Sturmian bounds for BeLiHeH₃¹¹⁺ as a piece of the face-centred cubic lattice

Nuclei 1–6, of charges 1, 1, 4, 3, 2, 1, are fixed at (0,2,0), (1,0,1), (1,1,0), (1,3,0), (2,2,0) and (3,2,1), in units of 0.6/√2. An electron in ℝ³, at distances r₁, …, r₆ from them, has H = −½Δ − 1/r₁ − 1/r₂ − 4/r₃ − 3/r₄ − 2/r₅ − 1/r₆ in atomic units. We enclose its ground energy E.

Bounds are rounded outwards (lower ones down, upper ones up), and the ratios Mv/v up for E's lower bound and down for its upper one. Gaps and percentages of −E come from the printed bounds.

The point group is C₁, and no two sites are equivalent. The table gives the distances Rᵢⱼ, the potential of the other charges Zⱼ, and ⟨H⟩ (rounded up) in each nucleus's own 1s orbital. Distances, overlaps and matrices are shown rounded, but used unrounded.
site | to 1 | to 2 | to 3 | to 4 | to 5 | to 6 | Σ Zⱼ/Rᵢⱼ | 1s energy
1 | 0 | 1.04 | 0.6 | 0.6 | 0.849 | 1.34 | 15.7 | −9.44
2 | 1.04 | 0 | 0.6 | 1.34 | 1.04 | 1.2 | 12.6 | −8.64
3 | 0.6 | 0.6 | 0 | 0.849 | 0.6 | 1.04 | 11.2 | −18.9
4 | 0.6 | 1.34 | 0.849 | 0 | 0.6 | 1.04 | 11.4 | −15.4
5 | 0.849 | 1.04 | 0.6 | 0.6 | 0 | 0.6 | 15.5 | −14.6
6 | 1.34 | 1.2 | 1.04 | 1.04 | 0.6 | 0 | 11.6 | −8.53
Site 3 gives E ≤ −18.9, and merging all 12 units of charge gives E ≥ −72.

In the inner product of −½Δ + k²/2, k/rᵢ = Σₙ Pᵢₙ/n, where Pᵢₙ projects on the n² Sturmians of shell n about site i (hydrogen orbitals, all with exponent k). So H ≥ −k²/2 exactly when K = Σ ZᵢPᵢₙ/n is at most k (Birman–Schwinger). Past shell N, replacing 1/n by 1/(N+1) raises K and gives a lower bound on E, while replacing it by 0 gives an upper bound. As Σₙ Pᵢₙ = 1, either leaves a finite matrix.

For N = 1, K ≤ 6 + ½Σ ZᵢPᵢ₁, and that sum's nonzero eigenvalues are those of Mᵢⱼ = S(Rᵢⱼ)Zⱼ, with the overlap S(R) = (1+kR)e^(−kR). For a positive v, the top one lies between the least and greatest (Mv)ᵢ/vᵢ (Collatz–Wielandt). At k = 8.1, S(0.6) = 0.045, S(0.849) = 0.0082, S(1.04) = 0.0021, S(1.2) = 0.00064 and the rest are under 0.0005. Here are M and a v:
M | 1 | 2 | 3 | 4 | 5 | 6 | v | Mv/v
1 | 1 | 0.002 | 0.182 | 0.136 | 0.016 | <0.001 | 1 | 1.519
2 | 0.002 | 1 | 0.182 | 0.001 | 0.004 | 0.001 | 1 | 1.371
3 | 0.045 | 0.045 | 4 | 0.024 | 0.091 | 0.002 | 2 | 4.105
4 | 0.045 | <0.001 | 0.033 | 3 | 0.091 | 0.002 | 1 | 3.204
5 | 0.008 | 0.002 | 0.182 | 0.136 | 2 | 0.045 | 1 | 2.556
6 | <0.001 | 0.001 | 0.008 | 0.006 | 0.091 | 1 | 1 | 1.115
So K ≤ 6 + 4.105/2 ≤ 8.1, and E ≥ −32.805.
For the upper bound, K ≥ Σ ZᵢPᵢ₁. At k = 4.5, S(0.6) = 0.249, S(0.849) = 0.106, S(1.04) = 0.053, S(1.2) = 0.029 and S(1.34) = 0.017. Here are M and a v:
M | 1 | 2 | 3 | 4 | 5 | 6 | v | Mv/v
1 | 1 | 0.053 | 0.995 | 0.746 | 0.212 | 0.017 | 2 | 5.446
2 | 0.053 | 1 | 0.995 | 0.050 | 0.106 | 0.029 | 1 | 7.541
3 | 0.249 | 0.249 | 4 | 0.317 | 0.497 | 0.053 | 6 | 4.531
4 | 0.249 | 0.017 | 0.423 | 3 | 0.497 | 0.053 | 3 | 4.515
5 | 0.106 | 0.053 | 0.995 | 0.746 | 2 | 0.249 | 3 | 4.823
6 | 0.017 | 0.029 | 0.211 | 0.159 | 0.497 | 1 | 0 | –
So K reaches 4.515 ≥ 4.5, and E ≤ −10.125.

More shells, with k tuned, give these bounds in interval arithmetic.
N | functions | tail 12/(N+1) | lower | upper | gap/(−E) | time
1 | 6 | 6 | −32.1 | −10.4 | 110% | 40 ms
2 | 30 | 4 | −23.2 | −14.6 | 44% | 30 ms
3 | 84 | 3 | −20.9 | −17.7 | 16% | 50 ms
4 | 180 | 12/5 | −20.3 | −19.0 | 6.6% | 70 ms
6 | 546 | 12/7 | −19.95 | −19.57 | 1.9% | 0.4 s
8 | 1224 | 4/3 | −19.88 | −19.69 | 0.96% | 1.7 s
9 | 1710 | 6/5 | −19.86 | −19.72 | 0.71% | 5.3 s
From N = 6 to 9 the gap falls like N^−2.5. The upper bound passes site 3's −18.9 by N = 4. An uncertified Ritz calculation in 330 Gaussians gives −19.80.

A cut only misprices the weight beyond it. Here, uncertified, are the N = 9 trial state's weights ⟨Pᵢₙ⟩ in percent, the Gaussians' ⟨1/rᵢ⟩ = −∂E/∂Zᵢ, and the same derivative of the N = 2 lower bound.
site | n=1 | 2 | 3 | 4 | 5 | 6 | n>6 | ⟨1/rᵢ⟩ | at N=2
1 | 7.6 | 30.5 | 39.0 | 13.7 | 3.4 | 1.7 | 4.1 | 1.74 | 2.25
2 | 2.4 | 16.1 | 36.6 | 28.2 | 8.7 | 2.8 | 5.2 | 1.40 | 2.18
3 | 66.0 | 23.0 | 7.9 | 2.0 | 0.4 | 0.2 | 0.5 | 3.56 | 5.90
4 | 9.0 | 18.9 | 30.0 | 22.8 | 7.7 | 3.8 | 7.8 | 1.59 | 2.17
5 | 17.4 | 35.0 | 29.9 | 8.9 | 3.4 | 1.6 | 3.8 | 2.08 | 2.36
6 | 0.6 | 5.4 | 20.6 | 33.1 | 20.9 | 6.3 | 13.1 | 1.07 | 2.04
So ⟨−½Δ⟩ ≈ −19.80 + 1.74 + 1.40 + 4×3.56 + 3×1.59 + 2×2.08 + 1.07 ≈ 7.6. Cutting only some sites from 6 shells to 2 drops the lower bound from −19.95 to −20.95 for {4} (5.1% of −E), −20.41 for {6} (2.3%), −20.24 for {5} (1.5%), −20.20 for {2} (1.3%), −20.11 for {1} (0.81%) and −20.04 for {3} (0.46%).

Changing the charge of {5}, at N = 6:
charge | E
0.5 | [−17.10, −16.70]
1 | [−18.01, −17.61]
1.5 | [−18.95, −18.56]
2 | [−19.95, −19.57]
2.5 | [−21.03, −20.66]
3 | [−22.21, −21.85]
E is concave in it, with slope −⟨1/r₅⟩. So the chords from 2 to 0.5 and 3 prove 1.6 ≤ ⟨1/r₅⟩ ≤ 2.64.